Two-mode Dicke model of 5 + 20 qubits with a diamagnetic term

Qubits with Pauli matrices X, Y, Z form groups of N = 5 and 20, and Σₛ sums over group s. They couple to two untruncated modes through q = a + a†, q′ = b + b† and yₛ = ΣₛXᵢ/√Nₛ. In units of a's quantum,
H = a†a + 4b†b + Σ₁Zᵢ + 2Σ₂Zᵢ + 0.25q² + 0.5qy₁ + 0.2qy₂ − 0.5q′y₁ + 0.25q′y₂.
Enclose the ground energy E over all spin sectors, and ⟨q²⟩.

Bounds and percentage ranges are rounded outwards (lower ends down, upper ends up), and product states' energies are rounded up. Gaps and percentage errors come from the printed numbers.

With |A|² = A†A, a†a = |a − a†|²/4 + q²/4 − 1/2, so the commuting coordinates x = (q, q′, y₁, y₂) have the potential xᵀKx/4, with K = [2, 0, 1, 0.4; 0, 4, −1, 0.5; 1, −1, 0, 0; 0.4, 0.5, 0, 0]. The qubits' splittings are Δ = 2, 4. If each group were an oscillator (Holstein–Primakoff), the squared frequencies would be the eigenvalues of diag(1, 4, 2, 4)(K + diag(0, 0, 2, 4)), so z⁴ − 38z³ + 441.36z² − 1547.2z + 1232.96 = 0 and z ≈ 1.12, 4.16, 14.4, 18.3. The unrounded roots estimate E as (Σ√z − 11)/2 − 45 ≈ −44.91280. A product state with ⟨X⟩ = 0, 0, and each mode in its best Gaussian state, gives E ≤ −44.79289. Ritz's method on 18240 permutation-symmetric states about it gives E ≤ −44.90988, a gain of C ≈ 0.117.

From below, subtract |A|²/4 for one operator A on each mode and each qubit, as if the ground state were a Gaussian in x.
For a: A = (a − a†) + 1.337q + 0.016q′ + 0.313y₁ + 0.074y₂. Its commutator leaves (1.337 − 1)/2 = 0.1685.
For b: A = 2(b − b†) + 0.032q + 1.981q′ − 0.344y₁ + 0.126y₂. Its commutator leaves (3.962 − 4)/2 = −0.019.
For a qubit of group 1: A = −icY + 1.44(X − y₁/√5) + (0.435q − 0.239q′ + 1.361y₁ + 0.005y₂)/√5. Its own X has the weight 1.44 + (1.361 − 1.44)/5 = 1.4242, so c = 2/1.4242 ≈ 1.404297 makes the commutator supply Z. In the sum over the group, Σ(X − y/√N)² = N − y² and its cross terms cancel, so the group costs 5(c² + 1.44²)/4 ≤ 5.05707.
For a qubit of group 2: A = −icY + 2.002(X − y₂/√20) + (0.148q + 0.126q′ + 0.007y₁ + 1.995y₂)/√20. Its own X has the weight 2.002 + (1.995 − 2.002)/20 = 2.00165, so c = 4/2.00165 ≈ 1.9983514, and the cost is 20(c² + 2.002²)/4 ≤ 40.00707.
Let W's rows be the linear forms in x that end each A. What is left of K is
K + diag(0, 0, 1.44², 2.002²) − WᵀW = [0.000278, 0.000533, −0.000544, −0.000405; 0.000533, 0.002386, 0.000853, −0.000965; −0.000544, 0.000853, 0.004925, −0.000588; −0.000405, −0.000965, −0.000588, 0.006602].
That is positive semidefinite, with the nonzero pivots 2.8e-4, 0.0014, 0.0012, 0.0050, so E ≥ 0.1685 − 0.019 − 5.05707 − 40.00707 = −44.91464.

With more digits, and with parts of W left out:
restriction | lower bound | gap/C | time
no x in the modes' A (adiabatic) | −47.501 | 22 | 20 ms
W diagonal | −45.988 | 9.2 | 20 ms
no q or q′ in the qubits' A | −45.033 | 1.1 | 20 ms
no y in the modes' A | −45.045 | 1.2 | 20 ms
no restriction | −44.91064 | 0.0065 | 20 ms
The oscillator estimate is too low by 1.8% to 2.5% of C.

Re-optimized squares give H + 0.05q² ≥ −44.87121 and H − 0.05q² ≥ −44.95287. Subtracting E ≤ −44.90988 and dividing shows 0.7734 ≤ ⟨q²⟩ ≤ 0.8598 in the ground state, where a's vacuum has 1.

With one thing changed, and C taken afresh in each row:
change | product state's ⟨X⟩ | its energy | oscillator estimate | E | gap/C
mode–qubit couplings × 0.25 | 0, 0 | −44.7928932 | −44.7995905 | [−44.7995867, −44.7995836] | 4.6e-4
× 0.5 | 0, 0 | −44.792893 | −44.820216 | [−44.820126, −44.820096] | 0.0011
× 0.75 | 0, 0 | −44.79289 | −44.85660 | [−44.85607, −44.85588] | 0.0030
× 1.5 | 0, 0 | −44.792 | −45.147 | [−45.112, −45.100] | 0.039
× 2 | 0.75, 0.033 | −45.227 | unstable | [−45.717, −45.574] | 0.41
each N × 4 | 0, 0 | −179.79289 | −179.91280 | [−179.91224, −179.91201] | 0.0019
each N × 20 | 0, 0 | −899.792893 | −899.912801 | [−899.912704, −899.912641] | 5.3e-4